Proving Temple's hypothesis for ¹Σ⁺, ³Σ⁺ and ³Π in CH₂⁶⁺ (line, R = 0.6 bohr)

Two electrons move in the continuum around fixed nuclei: C, H(1) and H(2) lie on a line in that order, with spacing R, where R = 0.6. In atomic units Ĥ = h₁ + h₂ + 1/r₁₂, with h = −∇²/2 − 6/r_C − 1/r_H(1) − 1/r_H(2). Energies omit the nuclear repulsion, 1/0.6 + 6/0.6 + 6/1.2 ≈ 16.667. The point group is C∞v, of whose rotations about the z axis only multiples of 45° are used to sort the states. In each of the sectors ¹Σ⁺ (totally symmetric), ³Σ⁺ and ³Π (transforming like x), the levels are E₀ ≤ E₁ ≤ …, with each multiplet counted once. How much repulsion must a bound on E₁ keep for Temple's inequality to bound E₀?

Bounds are rounded outwards (lower ones and ρ down, upper ones up). Gaps and widths come from the printed numbers, and the gaps are rounded up.

For a normalized ψ of K symmetrized correlated Gaussians, λ = ⟨Ĥ⟩ is an upper bound and r = (Ĥ − λ)ψ is the residual. If λ < ρ ≤ E₁, then (Ĥ − E₀)(Ĥ − ρ) ≥ 0, which gives Temple's E₀ ≥ λ − ‖r‖²/(ρ − λ). Even with half its kinetic energy, h is certified to stay above −40. So with T the electrons' kinetic energy and any s > 0, Ĥ + c ≥ (T + s)/2 for c = 80 + s/2. Dividing the product by Ĥ + c discounts the residual's short wavelengths, and gives the weighted bound E₀ ≥ λ − μ(ρ + c)/(ρ − λ) for a certified μ ≥ 2⟨r|(T + s)⁻¹|r⟩. Both norms are rounded up far enough to cover the rounding of λ.

The states of h below −1.58 are counted by the eigenvalues above 1 of its Birman–Schwinger kernel. Expanding that in 1950 Sturmians, with a bound on the rest, shows that eigenvalue number 31 is at most 0.936, so there are only 30: 10×σ + 6×π + 3×δ + φ. Gaussian orbitals |i⟩ approximate those, and 6×σ + 3×π + δ more, marked °, allow for correlation. Bounds on their residuals prove h ≥ Σ eᵢ|i⟩⟨i| − 1.58(1 − P), where P projects on all 44. These are the main ones used below, with their radius about the centre of charge, their mean inverse distance from each kind of centre (which shows where they sit) and their e:

orbital | √⟨r²⟩ | ⟨1/r_C⟩ | ⟨1/r_H(1)⟩ | ⟨1/r_H(2)⟩ | e
1σ | 0.359 | 5.99 | 1.70 | 0.84 | −20.521
2σ | 0.739 | 1.66 | 2.39 | 1.51 | −7.931
1π | 0.841 | 1.61 | 1.26 | 0.81 | −6.469
3σ | 1.07 | 1.59 | 0.92 | 0.61 | −5.974
4σ | 1.3 | 1.02 | 1.14 | 1.55 | −4.154
2π | 1.5 | 0.85 | 0.90 | 0.86 | −3.549
3π | 1.9 | 0.76 | 0.66 | 0.51 | −3.082
6σ | 2.2 | 0.74 | 0.53 | 0.40 | −2.881
7σ | 2.7 | 0.53 | 0.58 | 0.70 | −2.201
4π | 2.4 | 0.52 | 0.52 | 0.55 | −2.050
5π | 2.8 | 0.48 | 0.50 | 0.48 | −1.990
10σ | 3.7 | 0.43 | 0.34 | 0.28 | −1.700
11σ° | 1.8 | 1.10 | 1.33 | 1.50 | −0.919
7π° | 1.9 | 1.21 | 0.86 | 0.61 | −0.575
12σ° | 1.8 | 1.34 | 1.49 | 0.83 | −0.412
13σ° | 1.7 | 1.19 | 2.10 | 1.25 | −0.163
8π° | 1.3 | 1.70 | 1.64 | 0.89 | 0.040
15σ° | 0.55 | 4.21 | 2.31 | 1.03 | 9.780

Without repulsion a configuration has its bare energy, the sum of its e. A state with an electron outside P is only known to lie above −20.521 − 1.58 = −22.101, a ceiling on every bound from these orbitals. Bazley's projection restores part of the repulsion: by Cauchy–Schwarz, 1/r₁₂ is at least the operator that is (Q r₁₂ Q)⁻¹ on a set Q of configurations and 0 elsewhere, so that replacement lowers every level. A bound is set either by an eigenvalue of the matrix inside Q or by something left outside. Q starts from the lowest two configurations. Each later step adds the lowest one outside if that holds the bound down, and otherwise the one that gains most at that step. The first few give a certificate: with their bare energies D on a diagonal and a rounded matrix M ≥ Q r₁₂ Q, completing squares in D + M⁻¹ − x leaves as many negative ones as there are eigenvalues below x. That is done with the exact M⁻¹ and shown rounded, without terms under 0.0005, and rounding M and x can leave it a little below the table's row for the same configurations. The conclusions use each table's last row, and not these short certificates. Each table also shows how far below λ the two bounds on E₀ fall with that ρ, rounded up.

¹Σ⁺ has 16·17/2 (σ⊗σ) + 9·10/2 (π⊗π) + 4·5/2 (δ⊗δ) + 1·2/2 (φ⊗φ) = 192 configurations. With K = 128 (9.6 s), λ = −37.4474867, ‖r‖² = 6.72, s = 20, c = 90 and μ = 4.08×10⁻⁶.

added to Q | its bare energy | ρ set by | ρ | ρ − λ | Temple gap | weighted gap
nothing |  | 1σ 2σ | −28.452 | 8.9954867 | 0.748 | 0.0000280
(1σ)² | −20.521 − 20.521 = −41.042 | 1σ 2σ | −28.452 | 8.9954867 | 0.748 | 0.0000280
1σ 2σ | −20.521 − 7.931 = −28.452 | Q's matrix | −27.199 | 10.2484867 | 0.656 | 0.0000251
1σ 4σ | −20.521 − 4.154 = −24.675 | Q's matrix | −27.149 | 10.2984867 | 0.653 | 0.0000249
1σ 15σ° | −20.521 + 9.780 = −10.741 | Q's matrix | −27.130 | 10.3174867 | 0.652 | 0.0000249
1σ 11σ° | −20.521 − 0.919 = −21.440 | Q's matrix | −27.108 | 10.3394867 | 0.650 | 0.0000249
1σ 7σ | −20.521 − 2.201 = −22.722 | Q's matrix | −27.078 | 10.3694867 | 0.649 | 0.0000248
all 192 |  | Q's matrix | −26.946 | 10.5014867 | 0.640 | 0.0000245

Dropping the repulsion already gives ρ > λ. For the first three, with x = −27.151:

rows of M | rows of M⁻¹, to four decimals | diagonal of D + M⁻¹ − x
0.366  −0.068  −0.028 | 2.7884  0.2608  0.1005 | −11.1026
−0.068  0.815  −0.228 | 0.2608  1.3113  0.2237 | 0.0103
−0.028  −0.228  1.369 | 0.1005  0.2237  0.7698 | 3.2458

The quadratic form is about −11.103(v₁ − 0.023v₂ − 0.009v₃)² + 3.247(v₃ + 0.070v₂)² + 0.0007v₂². Outside Q nothing is below 1σ 3σ at −26.495, so E₁ ≥ −27.151, against the table's −27.149.

³Σ⁺ has 16·15/2 (σ⊗σ) + 9·8/2 (π⊗π) + 4·3/2 (δ⊗δ) = 162 configurations. With K = 256 (39 s), λ = −27.123778, ‖r‖² = 5.91, s = 20, c = 90 and μ = 1.17×10⁻⁵.

added to Q | its bare energy | ρ set by | ρ | ρ − λ | Temple gap | weighted gap
nothing |  | 1σ 3σ | −26.495 | 0.628778 | 9.40 | 0.001182
1σ 2σ | −20.521 − 7.931 = −28.452 | 1σ 3σ | −26.495 | 0.628778 | 9.40 | 0.001182
1σ 3σ | −20.521 − 5.974 = −26.495 | Q's matrix | −25.431 | 1.692778 | 3.50 | 0.000447
1σ 6σ | −20.521 − 2.881 = −23.402 | Q's matrix | −25.397 | 1.726778 | 3.43 | 0.000438
1σ 12σ° | −20.521 − 0.412 = −20.933 | Q's matrix | −25.385 | 1.738778 | 3.40 | 0.000435
1σ 10σ | −20.521 − 1.700 = −22.221 | Q's matrix | −25.368 | 1.755778 | 3.37 | 0.000431
1σ 13σ° | −20.521 − 0.163 = −20.684 | Q's matrix | −25.352 | 1.771778 | 3.34 | 0.000427
all 162 |  | Q's matrix | −25.290 | 1.833778 | 3.23 | 0.000413

Dropping the repulsion already gives ρ > λ. For the first three, with x = −25.4:

rows of M | rows of M⁻¹, to four decimals | diagonal of D + M⁻¹ − x
0.861  −0.063  −0.013 | 1.1678  0.0828  0.0188 | −1.8842
−0.063  0.948  −0.264 | 0.0828  1.1016  0.1481 | 0.0066
−0.013  −0.264  1.971 | 0.0188  0.1481  0.5273 | 2.5253

The quadratic form is about 2.525(v₃ + 0.007v₁ + 0.059v₂)² − 1.884(v₁ − 0.043v₂)² + 0.0015v₂². Outside Q nothing is below 1σ 4σ at −24.675, so E₁ ≥ −25.4, against the table's −25.397.

³Π has 16·9 (σ⊗π) + 9·4 (π⊗δ) + 4·1 (δ⊗φ) = 184 configurations. With K = 256 (52 s), λ = −25.612508, ‖r‖² = 5.84, s = 20, c = 90 and μ = 2.08×10⁻⁵. This ψ also reaches ³Φ, which Bazley's bound puts above −22.101.

added to Q | its bare energy | ρ set by | ρ | ρ − λ | Temple gap | weighted gap
nothing |  | 1σ 2π | −24.070 | 1.542508 | 3.79 | 0.000890
1σ 1π | −20.521 − 6.469 = −26.990 | 1σ 2π | −24.070 | 1.542508 | 3.79 | 0.000890
1σ 2π | −20.521 − 3.549 = −24.070 | 1σ 3π | −23.603 | 2.009508 | 2.91 | 0.000688
1σ 3π | −20.521 − 3.082 = −23.603 | Q's matrix | −23.365 | 2.247508 | 2.60 | 0.000617
1σ 5π | −20.521 − 1.990 = −22.511 | Q's matrix | −23.345 | 2.267508 | 2.58 | 0.000612
1σ 8π° | −20.521 + 0.040 = −20.481 | Q's matrix | −23.330 | 2.282508 | 2.56 | 0.000608
1σ 7π° | −20.521 − 0.575 = −21.096 | Q's matrix | −23.316 | 2.296508 | 2.55 | 0.000604
all 184 |  | Q's matrix | −23.291 | 2.321508 | 2.52 | 0.000598

Dropping the repulsion already gives ρ > λ. For the first three, with x = −23.366:

rows of M | rows of M⁻¹, to four decimals | diagonal of D + M⁻¹ − x
0.838  −0.121  −0.219 | 1.2456  0.0935  0.1484 | −2.3784
−0.121  1.443  0.106 | 0.0935  0.7031  −0.0305 | −0.0009
−0.219  0.106  1.771 | 0.1484  −0.0305  0.5848 | 0.3478

The quadratic form is about −2.378(v₁ − 0.039v₂ − 0.062v₃)² + 0.357(v₃ − 0.069v₂)² + 0.0011v₂². Outside Q nothing is below 1σ 4π at −22.571, so E₁ ≥ −23.366, against the table's −23.365.

Below, E₀ is enclosed by λ and the smallest gap. Separate Ritz calculations bound E₁ from above. The width of E₀'s enclosure is given relative to the ionization energy (the ion's ground energy, from a separate trial function, less this level's upper bound: −20.518 + 37.447 = 16.929 for ¹Σ⁺, −20.518 + 27.123 = 6.605 for ³Σ⁺, −20.518 + 25.612 = 5.094 for ³Π).

sector | leading configurations of E₀ → E₁ (uncertified) | E₀ | width | E₁ | E₁ − E₀
¹Σ⁺ | (1σ)² (99%) → 1σ 2σ (97%) | [−37.4475112, −37.4474867] | 0.00014% | [−26.946, −26.893] | [10.501, 10.555]
³Σ⁺ | 1σ 2σ (98%) → 1σ 3σ (98%) | [−27.124191, −27.123778] | 0.0063% | [−25.29, −25.276] | [1.833, 1.849]
³Π | 1σ 1π (98%) → 1σ 2π (96%) | [−25.613106, −25.612508] | 0.012% | [−23.291, −23.268] | [2.321, 2.346]

The second Ritz value of ψ's Gaussians, −26.783 in ¹Σ⁺, −25.273 in ³Σ⁺ and −23.246 in ³Π, is above E₁ and would be a false ρ. The lowest triplet is ³Σ⁺, as the same methods give ³Π ≥ −25.613106, ³Δ ≥ −23.050 and at least −22.101 in every other sector.